TM gap above band 4 of a square photonic crystal of round rods, with plane group p4mm

Light in the plane of an infinite crystal obeys −∇²E = (2πν)² εE, for the field perpendicular to the plane, where ν is 1 over the vacuum wavelength. The cell is spanned by perpendicular vectors of length 1. With centres in fractional coordinates, ε = 4 in a disc of radius 0.25 centred at (0, 0); ε = 4 in a disc of radius 0.12 centred at (1/2, 1/2); and ε = 1 elsewhere. Bound max ν₄(k) and min ν₅(k) over the Brillouin zone.

Bounds, including that on |k|, are rounded outwards (lower ones down, upper ones up). So are the percentages that bound gap/midgap, which come from the printed bounds on ν.

Wave vectors are listed in the reciprocal basis, so exp(2πi G·r) is periodic for integers G = (h, j), and |G|² = h² + j². The discs fill f = π×0.25² ≈ 0.1963 and π×0.12² ≈ 0.04524 of the cell. So ε has mean 1.725 and Fourier coefficients 3 × Σ f F S, where F = 2J₁(x)/x at x = 2π|G| × radius, and S is the mean of exp(−2πi G·r) over the centres. These are the first few, with each entry calculated from unrounded values:

G | G² | x | F | S | coefficient
(1, 0) | 1 | 1.57, 0.75 | 0.722, 0.931 | 1, −1 | 0.299
(1, 1) | 2 | 2.22, 1.07 | 0.498, 0.864 | 1, 1 | 0.411
(2, 0) | 4 | 3.14, 1.51 | 0.181, 0.741 | 1, 1 | 0.207
(2, 1) | 5 | 3.51, 1.69 | 0.075, 0.684 | 1, −1 | −0.049
(2, 2) | 8 | 4.44, 2.13 | −0.097, 0.530 | 1, 1 | 0.015
(3, 0) | 9 | 4.71, 2.26 | −0.120, 0.483 | 1, −1 | −0.136
(3, 1) | 10 | 4.97, 2.38 | −0.130, 0.439 | 1, 1 | −0.017

Write [g] for a function's matrix in the kept plane waves. Ritz's method, with [ε], gives upper bounds. By Cauchy–Schwarz, multiplication by a positive g is at least the operator that is [1/g]⁻¹ on those waves and 0 on the rest. Apply that to g = c − ε, with a constant c > 4. The omitted waves then decouple and see ε = c. So replacing [ε] by c − [1/g]⁻¹ gives lower bounds, so long as each omitted wave has |k + G|² ≥ cν².

Symmetry and time reversal leave 1/8 of the zone, a triangle with corners Γ = (0, 0), X = (1/2, 0) and M = (1/2, 1/2). There |k| ≤ 0.7072, so c = (least omitted |G| − 0.7072)²/1.13², rounded down, serves up to ν = 1.13. Where a coarse search puts the edges:

waves | next G² | c | ν₄ at X | ν₅ at X | time
13 | 5 | 1.83 | ≤ 0.803, no lower bound | ≤ 0.871, no lower bound | 4 ms
45 | 16 | 8.49 | [0.762, 0.778] | [0.8497, 0.8567] | 10 ms
137 | 45 | 28.2 | [0.7743, 0.7764] | [0.85520, 0.85594] | 42 ms
349 | 113 | 77.1 | [0.77573, 0.77617] | [0.85570, 0.85586] | 0.4 s

With 349 waves, the symmetry points and corners have:

k | vacuum ν² | ν₄ | ν₅
Γ | 0, 1 (×4) | [0.736, 0.737] | [0.919, 0.921]
X | 1/4 (×2), 5/4 (×4) | [0.775, 0.777] | [0.855, 0.856]
M | 1/2 (×4), 5/2 (×8) | [0.593, 0.594] | [1.063, 1.064]

The quadratic form is convex in k. So on a triangle, the top Ritz value in the centre's four lowest states is greatest at a corner, and bounds ν₄ from above. Five triangles give ν₄ ≤ 0.8082, as the worst cell keeps the better bound that the same test gave on a larger cell, from which it was cut:

corners | its ν there | bound kept from a larger cell
Γ, (1/4, 0), (1/4, 1/4) | 0.7693, 0.7583, 0.8192 | 0.8082 on Γ, X, (1/4, 1/4)
(1/4, 0), X, (1/4, 1/4) | 0.7727, 0.8003, 0.7912 | –
(1/4, 1/4), (3/8, 1/8), (1/2, 1/4) | 0.7696, 0.7756, 0.7129 | –
(1/4, 1/4), (1/2, 1/4), M | 0.7871, 0.7082, 0.6004 | –
(3/8, 1/8), X, (1/2, 1/4) | 0.7719, 0.7989, 0.7226 | –

For ν₅, take the lower-bound form, replace it by its tangent in k at the centre, and add a large penalty, of rank four, on its own four lowest states there. The least eigenvalue is then at most ν₅², and concave in k, so it's least at a corner. Five triangles give ν₅ ≥ 0.8244:

corners | its ν there
Γ, (1/4, 0), (1/4, 1/4) | 0.8807, 0.9006, 0.8888
(1/4, 0), X, (1/4, 1/4) | 0.8923, 0.8244, 0.9195
(1/4, 1/4), (3/8, 1/8), (1/2, 1/4) | 0.9357, 0.8940, 0.9479
(1/4, 1/4), (1/2, 1/4), M | 0.9176, 0.9529, 1.0486
(3/8, 1/8), X, (1/2, 1/4) | 0.8946, 0.8293, 0.9463

Now bisect the worst cell repeatedly, each half keeping its parent's bound if that is better.

triangles | max ν₄ ≤ | min ν₅ ≥ | gap/midgap ≥ | time
1 + 1 | 0.8881 | 0.8096 | not proved | 0.1 s
5 + 5 | 0.8082 | 0.8244 | 1.9% | 0.6 s
20 + 20 | 0.7817 | 0.8552 | 8.9% | 2.6 s
80 + 80 | 0.7768 | 0.8557 | 9.6% | 10 s
240 + 80 | 0.7768 | 0.8557 | 9.6% | 15 s

So 0.7768 < ν < 0.8557 has no TM mode. Conversely ν₄ ≥ 0.7762 at (3/16, 3/16) and ν₅ ≤ 0.85586 at X, which encloses both edges and limits the ratio to 9.8%. Before rounding, the cutoff's uncertainty in those two levels makes up 91% of the enclosures' combined width. Those two Ritz states hold 82% and 38% of their electric energy where ε = 4.

TE modes fill this gap: band 4 runs from below 0.661 at M to above 0.9 at X.

With 145 waves and other sizes:

radius | max ν₄ | min ν₅
0.235, 0.105 | [0.807, 0.812] | [0.864, 0.866]
0.245, 0.115 | [0.784, 0.788] | [0.858, 0.860]
0.255, 0.125 | [0.764, 0.768] | [0.850, 0.852]
0.265, 0.135 | [0.746, 0.749] | [0.841, 0.843]

Raising ε anywhere lowers every frequency, so 0.812 < ν < 0.841 stays free of TM modes even if each radius errs independently by up to 0.015.